Effective mass along ∇z from the ground state's density, in a hexagonal lattice with space group P6

In the infinite continuum, H = −∇² + (∇²√ρ)/√ρ has ground state √ρ, where

ρ = 1 + 0.25 C₁ + 0.2 C₂ − 0.04 C₃
C₁ = cos z
C₂ = [cos x + cos y + cos(x − y)] sin z
C₃ = cos(3x − y) + cos(2x − 3y) + cos(x + 2y)

The coordinates are the phases of the reciprocal basis vectors, in which ∇² = ∂x² + ∂x∂y + ∂y² + 1.5∂z². For small k along ∇z the lowest band is φ|k|². Bound φ = m/m*, which is also a mean-field condensate's superfluid fraction at this density.

Bounds are rounded outwards (lower ones down, upper ones up). Percentages come from the printed numbers.

For periodic u, the state √ρ exp(iκ(z + u)) has energy κ²J, where J = ⟨ρ|∇(z + u)|²⟩ is a mean over the cell. The best u is exact to order κ², so φ = min J/1.5. Subdividing the cell proves 0.22 ≤ ρ ≤ 1.55, so φ ≥ 0.22. By Cauchy–Schwarz, any conserved current also gives a lower bound. A uniform one gives φ ≥ 1/⟨1/ρ⟩ ≥ 0.92, and straight streamlines (Leggett) the mean of each line's harmonic mean, φ ≥ 0.93. At fixed z, ρ averages to 1 + 0.25 cos z, so the best u(z) gives the harmonic mean of that, φ ≤ 0.969.

Any u has a residual r = ∇·ρ∇(z + u), and correcting it would lower J by exactly ⟨r (−∇·ρ∇)⁻¹ r⟩. Replacing ρ there by its extremes puts the minimum between J − R/0.22 and J − R/1.55, where R = ⟨r (−∇²)⁻¹ r⟩. These 14 waves are needed, with −∇²f = tf:

wave | t | mean square
f₁ = sin z | 1.5 | 1/2
f₂ = [cos x + cos y + cos(x − y)] cos z | 2.5 | 3/4
f₃ = cos x + cos y + cos(x − y) | 1 | 3/2
f₄ = [cos 2x + cos 2y + cos(2x − 2y)] cos z | 5.5 | 3/4
f₅ = sin 2z | 6 | 1/2
f₆ = [cos x + cos y + cos(x − y)] cos 2z | 7 | 3/4
f₇ = [cos x + cos y + cos(x − y)] sin 2z | 7 | 3/4
f₈ = [cos(3x − y) + cos(2x − 3y) + cos(x + 2y)] sin z | 8.5 | 3/4
f₉ = [cos(3x − 2y) + cos(2x + y) + cos(x − 3y)] cos z | 8.5 | 3/4
f₁₀ = [cos(2x − y) + cos(x − 2y) + cos(x + y)] sin 2z | 9 | 3/4
f₁₁ = [cos 2x + cos 2y + cos(2x − 2y)] sin 2z | 10 | 3/4
f₁₂ = [cos 3x + cos 3y + cos(3x − 3y)] cos z | 10.5 | 3/4
f₁₃ = [cos(4x − 2y) + cos(2x − 4y) + cos(2x + 2y)] cos z | 13.5 | 3/4
f₁₄ = [cos(4x − y) + cos(3x − 4y) + cos(x + 3y)] cos z | 14.5 | 3/4

∇z·∇C₁ = −1.5 f₁, ∇z·∇C₂ = 1.5 f₂ and ∇z·∇C₃ = 0. So u = 0 has r = −0.375 f₁ + 0.3 f₂ and R = 0.375²×(1/2)/1.5 + 0.3²×(3/4)/2.5 ≈ 0.07388, giving 0.776 ≤ φ ≤ 0.969, which gains nothing from below. Next vary u in f₁ and f₂.

−∇·(C₁∇f₁) = (3/2) f₅
−∇·(C₂∇f₁) = −(3/2) f₆
−∇·(C₃∇f₁) = (3/2) f₈
−∇·(C₁∇f₂) = (1/2) f₃ + 2 f₆
−∇·(C₂∇f₂) = (9/4) f₅ + (7/4) f₇ + (9/4) f₁₀ + (5/4) f₁₁
−∇·(C₃∇f₂) = (1/4) f₄ + f₉ + (3/2) f₁₂ + (9/4) f₁₃ + (5/2) f₁₄

With coefficients c₁ and c₂, J = 1.5 + 0.375 c₁ − 0.45 c₂ + 0.75 c₁² + 1.875 c₂². Near its minimum, u = −0.25 f₁ + 0.12 f₂ has J ≈ 1.42613 and
r = −0.015 f₃ + 0.0012 f₄ + 0.03975 f₅ − 0.135 f₆ − 0.042 f₇ − 0.015 f₈ + 0.0048 f₉ − 0.054 f₁₀ − 0.03 f₁₁ + 0.0072 f₁₂ + 0.0108 f₁₃ + 0.012 f₁₄.
Then R ≈ 0.00296 (its largest parts being 66% from f₆, 11% from f₃ and 8.2% from f₁₀), so 0.9417 ≤ φ ≤ 0.9495. The best u has the symmetry of ∇z·∇ρ, and all such waves up to a cutoff give:

symmetrized waves in u | J/1.5 ≤ | φ ≥ | φ ≤ | width/(1 − φ) | time
5 with t ≤ 2.5 | 0.9506 | 0.9424 | 0.9494 | 14% | 1 ms
13 with t ≤ 6 | 0.9505 | 0.9428 | 0.9494 | 13% | 1 ms
35 with t ≤ 13 | 0.94867 | 0.94815 | 0.94860 | 0.87% | 6 ms
80 with t ≤ 22.5 | 0.948541 | 0.948494 | 0.948534 | 0.078% | 2 ms
181 with t ≤ 40.5 | 0.9485273 | 0.9485239 | 0.9485268 | 0.0056% | 8 ms
402 with t ≤ 70.5 | 0.94852622 | 0.94852607 | 0.94852620 | 0.00025% | 22 ms

So 1.05426713 ≤ m*/m ≤ 1.05426729. Second order in ρ − 1 gives 1 − 0.07388/1.5, which is provably too high, by about 4.3% of 1 − φ. Along ∇x, φ lies in [0.9924, 0.9925], so that direction is lighter.

Changing the modulation gives:

ρ | second order | certified φ
1 + 0.125 C₁ + 0.1 C₂ − 0.02 C₃ | 0.9877 | [0.9875, 0.9876]
1 + 0.2 C₂ − 0.04 C₃ | 0.9820 | [0.9814, 0.9815]
1 + 0.25 C₁ − 0.04 C₃ | 0.9688 | [0.9682, 0.9683]
1 + 0.25 C₁ + 0.2 C₂ | 0.9508 | [0.9485, 0.9486]